Is there a gap in a four-state chain with the moves 01 ↔ 10, 03 ↔ 30 and 11 ↔ 20?

Each site of an infinite chain has the states |0⟩, |1⟩, |2⟩, |3⟩, and H = Σhᵢ, where hᵢ acts on 2 consecutive sites as P₁ + P₂ + P₃ + P₄, with orthogonal projectors on
P₁: |01⟩ − 3|10⟩
P₂: 2|03⟩ − 3|30⟩
P₃: 3|11⟩ − 2|20⟩
P₄: |13⟩
Bound Δ, the infimum of the positive spectrum over all finite defects and domain walls between zero-energy states.

All bounds are rounded outwards (lower ones down, upper ones up). The percentage width comes from the printed bounds, as does the percentage after “at least”, which is rounded down.

The moves conserve the counts N(1) + 2N(2) and N(3). Up to period 3, the repeating patterns on which no term acts are 0, 2, 3, 12, 23, 122, 123, 223 and 233.

Upper bounds. H maps a finite defect in such patterns only to other shapes and positions of it, and any positive level among these is at least Δ (z is the Bloch phase per step, tried at ±1). A search of hundreds of defects for low levels gave these examples:
- …222 0 222… and …222 11 222… form a closed class, which stays in place. On it 13H = [[4,−6], [−6,9]]. Here there is 1 zero mode, and the next level is 1.
- …000 1 000… only hops, in steps of 1. On it 10H = 10 − 3z − 3z⁻¹. At z = 1 this is 2/5.
- …000 3 000… only hops, in steps of 1. On it 13H = 13 − 6z − 6z⁻¹. At z = 1 this is 1/13.
- …222 0 333… reaches more than 1000 shapes. Keeping 3, 10, 40, 200, 1000 of them, always adding the narrowest neighbour (widths up to 2, 9, 39, 199, 999), and minimizing ⟨H²⟩/⟨H⟩, which ignores zero modes, gives Δ ≤ 0.415, 0.0805, 0.0711772, 0.0711718, 0.0711718.

On 3 sites, h₁+h₂ splits the strings on which it acts into connected classes. Those with the lowest nonzero levels are:
001 010 100: [[1,−3,0], [−3,10,−3], [0,−3,9]]/10, eigenvalues 0, 7/10, 13/10
003 030 300 (and 1 more with this spectrum): [[4,−6,0], [−6,13,−6], [0,−6,9]]/13, eigenvalues 0, 7/13, 19/13
011 020 101 110 200: [[103,−60,−39,0,0], [−60,40,0,0,0], [−39,0,130,−39,0], [0,0,−39,207,−60], [0,0,0,−60,40]]/130, characteristic polynomial x(16900x⁴ − 67600x³ + 88179x² − 41158x + 4408), eigenvalues 0, 0.150, 0.756, 1.24, 1.85
013 103 130: [[143,−39,0], [−39,157,−60], [0,−60,220]]/130, characteristic polynomial (x − 2)(130x² − 260x + 121), eigenvalues 0.737, 1.26, 2
031 301 310: [[40,−60,0], [−60,103,−39], [0,−39,117]]/130, characteristic polynomial x(130x² − 260x + 121), eigenvalues 0, 0.737, 1.26
111 120 201 210: [[180,−60,−60,0], [−60,40,0,0], [−60,0,53,−39], [0,0,−39,117]]/130, characteristic polynomial x(x − 1)(845x² − 1690x + 414), eigenvalues 0, (65 − √2155)/65, 1, (65 + √2155)/65
113 203 230: [[22,−6,0], [−6,8,−6], [0,−6,9]]/13, characteristic polynomial (x − 1)(169x² − 338x + 36), eigenvalues (13 − √133)/13, 1, (13 + √133)/13

Lower bounds. Let εₘ be the least nonzero level of m consecutive terms with open ends. Terms more than 1 apart commute, so their products are ≥ 0, and ‖h‖ ≤ 1. Squaring the block and adding its translates, as Knabe did, then gives Δ ≥ (mεₘ − 1)/(m − 1), which no length below makes positive. More flexibly, a semidefinite program makes Σᵢⱼhᵢhⱼ/(m − |i − j|) − γΣhᵢ/m + Y⊗1 − 1⊗Y ≥ 0 on the block, where Y acts on the excited states of m − 1 terms, within each class of strings that they connect. Over all translates Y cancels and only distant products are missing, so H² ≥ γH and Δ ≥ γ.
m | largest matrix | εₘ ≥ | in the class of | unknowns in Y | γ | seconds
2 | 5 | 0.1128 | 113 | 4 | fails (≈ −0.44) | 0.02
3 | 12 | 0.0943 | 1133 | 50 | 0.0190 | 0.2
4 | 30 | 0.0855 | 11333 | 454 | 0.0711717 | 0.8
5 | 76 | 0.0807 | 113333 | – | not run | 0.2

What mattered at m = 4. Each version of that inequality is limited by a worst block state (uncertified), whose products at distance 0, 1, … add up to about the best γ, in units of its energy. With Y = 0 it has 45, 49, 5, 1% of its energy on successive terms, whereas Y forces equal shares.
version | % of its energy in the leading parts of h | products by distance | γ
Y = 0 | P₃: 45, P₄: 37, P₂: 18 | 1.000, −1.219, ≈0, ≈0 | none
no products beyond distance 1 | P₃: 60, P₁: 40 | 1.000, −1.188 | none
full | P₂: 50, P₃: 28, P₄: 22 | 1.0000, −0.9288, ≈0, ≈0 | 0.0711717

So 0.0711717 ≤ Δ ≤ 0.0711718, a width of under 0.001% of the upper bound. The level ε₅ exceeds Δ by at least 13%.